Free energy of the six-state clock ferromagnet on the honeycomb lattice

The infinite honeycomb lattice has sites A and B in each cell (x,y). The bonds are A–B, A–B(−1,0), A–B(0,−1) and their translates, where a bare letter means cell 0. Each site has an angle θ of 0 to 5 times 60°, and cᵢⱼ = 2cos(θᵢ − θⱼ). The Boltzmann weight has a factor (3/2)^cᵢⱼ for each bond. Z sums these weights on a box of N sites with free boundaries. Bound p = lim (ln Z)/N, which is −βf per site.

Bounds are rounded outwards (lower ones down, upper ones up). Gaps and percentages come from the printed numbers, unless stated otherwise.

Give the states 0, 1, 2, 3, 4, 5 independent probabilities (8/37, 16/37, 8/37, 2/37, 1/37, 2/37) on every site. By Gibbs–Bogoliubov, p is at least any state's entropy plus its mean log weight, here 1.4378 + 0.9664 ln(3/2), so p ≥ 1.8296.

Order the sites by y, then x, then letter, and write the weight as a product of one factor W per site, which depends on that site and on a few earlier ones, its shield. Summing over the last site turns its W into a number R(shield), and so on backwards, so each site multiplies Z by between min R and max R. Moving a positive factor from some sites in one W to their translates in another leaves p unchanged, and can make R more even. Each site is numbered 0, and its shield 1, 2, … is the first k of its list, but always includes those before the semicolon, with which it interacts.
A: B(−1,0), B(0,−1); B(1,−1), B(2,−1), B(3,−1)
B: A; B(1,−1), B(−1,0), B(2,−1), B(3,−1)
Shield states are listed up to rotations and reflections of all the spins together.

With nothing moved, only the sites that interact with site 0 matter.
A: W = (3/2)^(c₀₁ + c₀₂), so R(00) = 5.063 + 2×2.250 + 2×0.444 + 0.198 ≈ 10.65, R(01) = 2×3.3750 + 2 + 2×0.2963 ≈ 9.343, R(02) = 2×1.500 + 2.250 + 2×0.667 + 0.444 = 7.028, R(03) = 6 = 6.000.
B: W = (3/2)^c₀₁, and R = 9/4 + 2×3/2 + 2×2/3 + 4/9 = 253/36 always.
Hence, rounding outwards, 6.000 × 253/36 ≤ e^(2p) ≤ 10.65 × 253/36, and 1.870 ≤ p ≤ 2.158.

At k = 2, move factors from 1,2 of A to 0,2 of B.
A: W = (3/2)^(c₀₁ + c₀₂) · (7/8)^c₁₂, so R(00) = 3.876 + 2×1.723 + 2×0.340 + 0.151 = 8.153, R(01) = 2×2.9531 + 2×0.8750 + 2×0.2593 ≈ 8.175, R(02) = 2×1.7143 + 2.5714 + 2×0.7619 + 0.5079 ≈ 8.032, R(03) = 6×1.3061 ≈ 7.837.
B: W = (3/2)^c₀₁ · (8/7)^c₀₂, so R(00) = 2.9388 + 2×1.7143 + 2×0.5833 + 0.3403 ≈ 7.874, R(01) = 2.571 + 1.959 + 0.762 + 0.389 + 0.510 + 1.313 = 7.504, R(02) = 1.969 + 1.714 + 0.871 + 0.508 + 0.583 + 1.148 = 6.793, R(03) = 1.7227 + 2×1.3125 + 2×0.7619 + 0.5805 = 6.452.
Hence, rounding outwards, 7.836 × 6.451 ≤ e^(2p) ≤ 8.175 × 7.875, and 1.961 ≤ p ≤ 2.083.

At k = 3, move factors from 1,2 of A to 0,2 of B; 2,3 of A to 3,0 of B and 1,2 of B to 0,3 of A.
A: W = (3/2)^(c₀₁ + c₀₂) · (13/15)^c₁₂ · (59/60)^c₂₃ · (19/18)^c₀₃. The 20 sums run from R(003) = 3.5294 + 2×1.6558 + 2×0.3644 + 0.1710 ≈ 7.741 to R(020) = 1.961 + 2.787 + 1.667 + 0.702 + 0.494 + 0.826 = 8.437.
B: W = (3/2)^c₀₁ · (15/13)^c₀₂ · (60/59)^c₀₃ · (18/19)^c₁₂. The 20 sums run from R(003) = 2.5997 + 2×1.5275 + 2×0.5273 + 0.3099 ≈ 7.019 to R(010) = 2.544 + 1.924 + 0.717 + 0.353 + 0.466 + 1.252 = 7.256.
Hence, rounding outwards, 7.740 × 7.019 ≤ e^(2p) ≤ 8.438 × 7.256, and 1.997 ≤ p ≤ 2.058.

At k = 4, move factors from 1,2 of A to 0,2 of B; 1,3 of A to 0,4 of B; 2,3 of A to 3,0 of B; 1,2 of B to 0,3 of A and 1,3 of B to 0,1 of A.
A: W = (3/2)^(c₀₁ + c₀₂) · (13/15)^c₁₂ · (56/57)^c₁₃ · (57/58)^c₂₃ · (19/18)^c₀₃ · (129/128)^c₀₁. The 112 sums run from R(0330) = 1.2144 + 2×1.2719 + 2×1.3953 + 1.4614 ≈ 8.010 to R(0210) = 1.7916 + 2.8147 + 1.7503 + 0.6927 + 0.4409 + 0.7091 ≈ 8.199.
B: W = (3/2)^c₀₁ · (15/13)^c₀₂ · (57/56)^c₀₄ · (58/57)^c₀₃ · (18/19)^c₁₂ · (128/129)^c₁₃. The 112 sums run from R(0033) = 2.546 + 2×1.523 + 2×0.546 + 0.326 = 7.010 to R(0120) = 2.524 + 1.975 + 0.747 + 0.361 + 0.462 + 1.220 = 7.289.
Hence, rounding outwards, 8.010 × 7.009 ≤ e^(2p) ≤ 8.200 × 7.289, and 2.013 ≤ p ≤ 2.046.

Next, arbitrary moved factors are optimized for each side separately, the lower one by a local search. The upper bound is then the Markov entropy decomposition, which replaces the entropy per site by that of a site given its shield. Gaps are relative to Δ = p − 1.7918, the gain over uniformly random states, which is 0.240 at the midpoint of the best bounds.
k | shield states | p ≥ | p ≤ | gap/Δ | time
1 | 5 | 1.915 | 2.158 | 101% | 0.2 s
2 | 8 | 1.980 | 2.080 | 42% | 0.2 s
3 | 40 | 2.011 | 2.051 | 17% | 0.3 s
4 | 224 | 2.0282 | 2.0354 | 3.0% | 2 s
5 | 1,312 | 2.0292 | 2.0348 | 2.3% | 1 s

Adding B(2,−1) for A and B(2,−1) for B at k = 4 divides the gap by 5.6, while adding B(3,−1) for A and B(3,−1) for B at k = 5 removes 22% of it. The Bethe approximation, 2.0289, lies 0.13% of Δ below the best lower bound. At k = 4, the upper bound is 2.158 with nothing moved, no better with one-site factors, 2.0364 with pairs and 2.0354 with triples, as with all factors. Leaving one site that doesn't interact with site 0 out of a k = 4 shield raises the unrounded upper bound by these shares of Δ: for A, B(1,−1) 15%, B(2,−1) 1.6%; for B, B(1,−1) 51%, B(−1,0) 6.4%, B(2,−1) 6.4%.

The local distribution that attains the k = 5 upper bound has, uncertified, ⟨cᵢⱼ⟩ = 0.801, against 0.644 in the product state. With the weight (3/2)^(cᵢⱼ) changed to w^(cᵢⱼ), w = 10/7 gives p ≤ 1.9798 and w = 63/40 gives p ≤ 2.0971. As p is convex in ln w, with slope (3/2)⟨cᵢⱼ⟩, chords to p ≥ 2.0292 prove 0.67 ≤ ⟨cᵢⱼ⟩ ≤ 0.93, averaged over bonds. For the entropy s = p − (3/2)⟨cᵢⱼ⟩ ln(3/2) that means 1.46 ≤ s ≤ 1.63, out of ln 6 = 1.792.